Ising model on the triangular lattice, with J₁, J₃, J₄, J₅ and J₆

The infinite triangular lattice consists of the integer points (x, y), with metric R² = x² + xy + y². Each site has a spin σ = ±1, and H = Σ J σᵢσⱼ, counting each pair once, with couplings labelled by symmetry class.

class | R² | example | pairs per site
1 | 1 | (0,0) to (1,0) | 3
3 | 4 | (0,0) to (2,0) | 3
4 | 7 | (0,0) to (2,1) | 6
5 | 9 | (0,0) to (3,0) | 3
6 | 12 | (0,0) to (2,2) | 3

Bound the ground-state energy per site, E₀, for (J₁, J₃, J₄, J₅, J₆) = (8, 1, 1, 2, 1), (10, 4, 2, 1, 1), (6, 1, 1, −1, −1) and (3, 1, 1, 1, −1).

With spatial averages C = ⟨σᵢσⱼ⟩, the energy per site is E = 3J₁C₁ + 3J₃C₃ + 6J₄C₄ + 3J₅C₅ + 3J₆C₆. An inequality that holds in every state of a small cluster can be averaged over all the cluster's symmetry images. That makes it a linear constraint on these moments in any configuration, periodic or not. Below, a, b, c, … are the values on a cluster's sites, in order, and brackets give the classes of their pairs. Each step adds a constraint that the last optimum violates, and minimizes E again. The steps were picked from a wider search, with the final certificate known.

For (8, 1, 1, 2, 1), E = 24C₁ + 3C₃ + 6C₄ + 6C₅ + 3C₆. Term by term, E ≥ −42 at the moments (C₁, C₃, C₄, C₅, C₆) = (−1, −1, −1, −1, −1).
On the equilateral triangle a (0,0), b (1,0), c (0,1) [all pairs in class 1], ⟨(a+b+c)²⟩ = 3 + 6C₁ ≥ 1, as the sum is odd, so L₁ = 1 + 3C₁ ≥ 0. It was −2 at the last optimum; now linear programming gives E ≥ −26 at (−1/3, −1, −1, −1, −1).
On the equilateral triangle a (0,0), b (3,0), c (0,3) [all pairs in class 5], (a+b+c)² ≥ 1 gives L₂ = 1 + 3C₅ ≥ 0. It was −2; now E ≥ −22 at (−1/3, −1, −1, −1/3, −1).
On (3,0), (0,1), (1,3) [all pairs in class 4], (a+b+c)² ≥ 1 gives L₃ = 1 + 3C₄ ≥ 0. It was −2; now E ≥ −18 at (−1/3, −1, −1/3, −1/3, −1).
On (2,−2), (−2,0), (0,2) [all pairs in class 6], (a+b+c)² ≥ 1 gives L₄ = 1 + 3C₆ ≥ 0. It was −2; now E ≥ −16 at (−1/3, −1, −1/3, −1/3, −1/3).
On (0,0), (2,0), (0,2) [all pairs in class 3], (a+b+c)² ≥ 1 gives L₅ = 1 + 3C₃ ≥ 0. It was −2; now E ≥ −14 at (−1/3, −1/3, −1/3, −1/3, −1/3).
On a (0,−1), b (−1,0), c (2,0), d (1,1), e (0,2) [ab, cd, de in class 1; ce in 3; ac, ad, bd, be in 4; ae, bc in 5], ⟨(a+b+c+d+e)²⟩ = 5 + 6C₁ + 2C₃ + 8C₄ + 4C₅ ≥ 1, so L₆ = 2 + 3C₁ + C₃ + 4C₄ + 2C₅ ≥ 0. It was −4/3; now E ≥ −12 at (−1/3, −1/3, 0, −1/3, −1/3).
On a (0,0), b (1,0), c (2,0), d (3,0), e (0,3) [ab, bc, cd in 1; ac, bd in 3; be, ce in 4; ad, ae, de in 5], ⟨(a+b+c+d+e)²⟩ = 5 + 6C₁ + 4C₃ + 4C₄ + 6C₅ ≥ 1, so L₇ = 2 + 3C₁ + 2C₃ + 2C₄ + 3C₅ ≥ 0. It was −2/3; now E ≥ −34/3 at (−1/3, 1/9, −1/9, −1/3, −1/3).
The certificate is E + 34/3 = 6L₁ + (1/3)L₂ + L₄ + L₆ + L₇, in which no term is negative. From above, a search of periodic cells suggests σ = −1 only where x − y ≡ 0, 1, 3, 5, 8, 10 mod 12 (12-site cell). Per cell 24 of 36, 16 of 36, 40 of 72, 24 of 36 and 24 of 36 pairs are antiparallel, which matches the optimum, so E₀ = −34/3.
Relative to the ordering energy (a uniformly random configuration’s energy minus this one’s), 34/3, the gap went 271%, 129%, 94%, 59%, 41%, 24%, 5.9%, 0, and dropping one constraint reopens it to 106% (L₁), 5.9% (L₂), 18% (L₄), 5.9% (L₆) or 5.9% (L₇). For general couplings the multipliers are J₁ − J₃ − J₄ on L₁, (3J₅ − 4J₃ − J₄)/3 on L₂, J₆ on L₄, 2J₄ − J₃ on L₆ and 2J₃ − J₄ on L₇. Varying J₃ alone, the proof holds for 1/2 ≤ J₃ ≤ 5/4. Below 1/2 the structure is beaten by σ = −1 only where 3x − y ≡ 0, 1, 2, 3, 7, 8, 9, 14, 15, 16 mod 20 (20-site cell), with moments (−1/3, 1/5, −2/15, −1/3, −1/3).

For (10, 4, 2, 1, 1), E = 30C₁ + 12C₃ + 12C₄ + 3C₅ + 3C₆. With L₁ to L₇, E ≥ −18 at (−1/3, −1/3, −1/3, 1/3, −1/3).
On a (0,0), b (1,0), c (2,0), d (−2,2), e (0,3) [ab, bc in 1; ac, ad in 3; bd, be, ce, de in 4; ae in 5; cd in 6], ⟨(a+b+c+d+e)²⟩ = 5 + 4C₁ + 4C₃ + 8C₄ + 2C₅ + 2C₆ ≥ 1, so L₈ = 2 + 2C₁ + 2C₃ + 4C₄ + C₅ + C₆ ≥ 0. It was −2/3; now E ≥ −16 at (−1/3, −1/3, −1/3, 1/3, 1/3).
The certificate is E + 16 = 8L₁ + 2L₅ + 3L₈. Take σ = −1 only where x − y ≡ 0, 1, 3, 6 mod 8 (8-site cell). Per cell 16 of 24, 16 of 24, 32 of 48, 8 of 24 and 8 of 24 pairs are antiparallel, which matches the optimum, so E₀ = −16.
Relative to the ordering energy, 16, the gap went 13%, 0, and dropping one constraint reopens it to 100% (L₁), 25% (L₅) or 13% (L₈). The simpler choice of σ = −1 only where x − y ≡ 0, 1, 4 mod 6 (6-site cell) has moments (−1/3, −1/3, −1/3, 5/9, 1), so the certificate's nonzero term is L₈ = 8/9, and it lies 3·(8/9) = 8/3 above the lower bound.

For (6, 1, 1, −1, −1), E = 18C₁ + 3C₃ + 6C₄ − 3C₅ − 3C₆. With L₁ to L₈, E ≥ −15 at (−1/3, −1/3, −1/3, 1, 1).
The certificate is E + 15 = 6L₁ + 2L₃ + L₅ + 3(1 − C₅) + 3(1 − C₆). Take σ = −1 only where x − y ≡ 0 mod 3 (3-site √3×√3 cell). Per cell 6 of 9, 6 of 9, 12 of 18, 0 of 9 and 0 of 9 pairs are antiparallel, which matches the optimum, so E₀ = −15.
Relative to the ordering energy, 15, dropping one constraint reopens the gap to 73% (L₁), 13% (L₃) or 13% (L₅). The simpler choice of σ = −1 only where y ≡ 0 mod 2 (2-site cell) has moments (−1/3, 1, −1/3, −1/3, 1), so the certificate's nonzero terms are L₅ = 4 and 1 − C₅ = 4/3, and it lies 4 + 3·(4/3) = 8 above the lower bound.

For (3, 1, 1, 1, −1), E = 9C₁ + 3C₃ + 6C₄ + 3C₅ − 3C₆. With L₁ to L₈, E ≥ −8 at (−1/3, −1/3, −1/3, 1/3, 1).
On a (2,−1), b (3,−1), c (0,0), d (1,0), e (3,0), f (0,1), g (3,1), k (0,2), l (1,2), m (2,2), add these lines, whose means follow the arrows:
  ab + ad + be + df + eg + fk + gm + kl + lm → 9C₁
  af + bg + de + dl + el + km → 6C₃
  ag + ak + al + bf + bl + bm + dg + dm + ef + ek + fm + gk → 12C₄
  6ce + am + bk + fg → 9C₅
  −6cm → −6C₆
  ae + bd + dk + fl + gl − 5em → 0, in a further class 2, with R² = 3
Over 2¹⁰ states the least sum is −10, so L₉ = 10 + 9C₁ + 6C₃ + 12C₄ + 9C₅ − 6C₆ ≥ 0. It was −2; now E ≥ −22/3 at (−1/3, −1/3, −1/3, 5/9, 1).
The certificate is E + 22/3 = 2L₁ + (2/3)L₃ + (1/3)L₅ + (1/3)L₉ + (1 − C₆). Take σ = −1 only where x − y ≡ 0, 1, 4 mod 6 (6-site cell). Per cell 12 of 18, 12 of 18, 24 of 36, 4 of 18 and 0 of 18 pairs are antiparallel, which matches the optimum, so E₀ = −22/3.
Relative to the ordering energy, 22/3, the gap went 9.1%, 0, and dropping one constraint reopens it to 50% (L₁), 9.1% (L₃), 9.1% (L₅) or 9.1% (L₉). As C₅ = 5/9 − (1/3)L₁ − (4/9)L₃ − (2/9)L₅ + (1/9)L₉ − (2/3)(1 − C₆), any configuration within ε of E₀ has 5/9 − (2/3)ε ≤ C₅ ≤ 5/9 + (1/3)ε.

The searches whose results were kept took 1 s.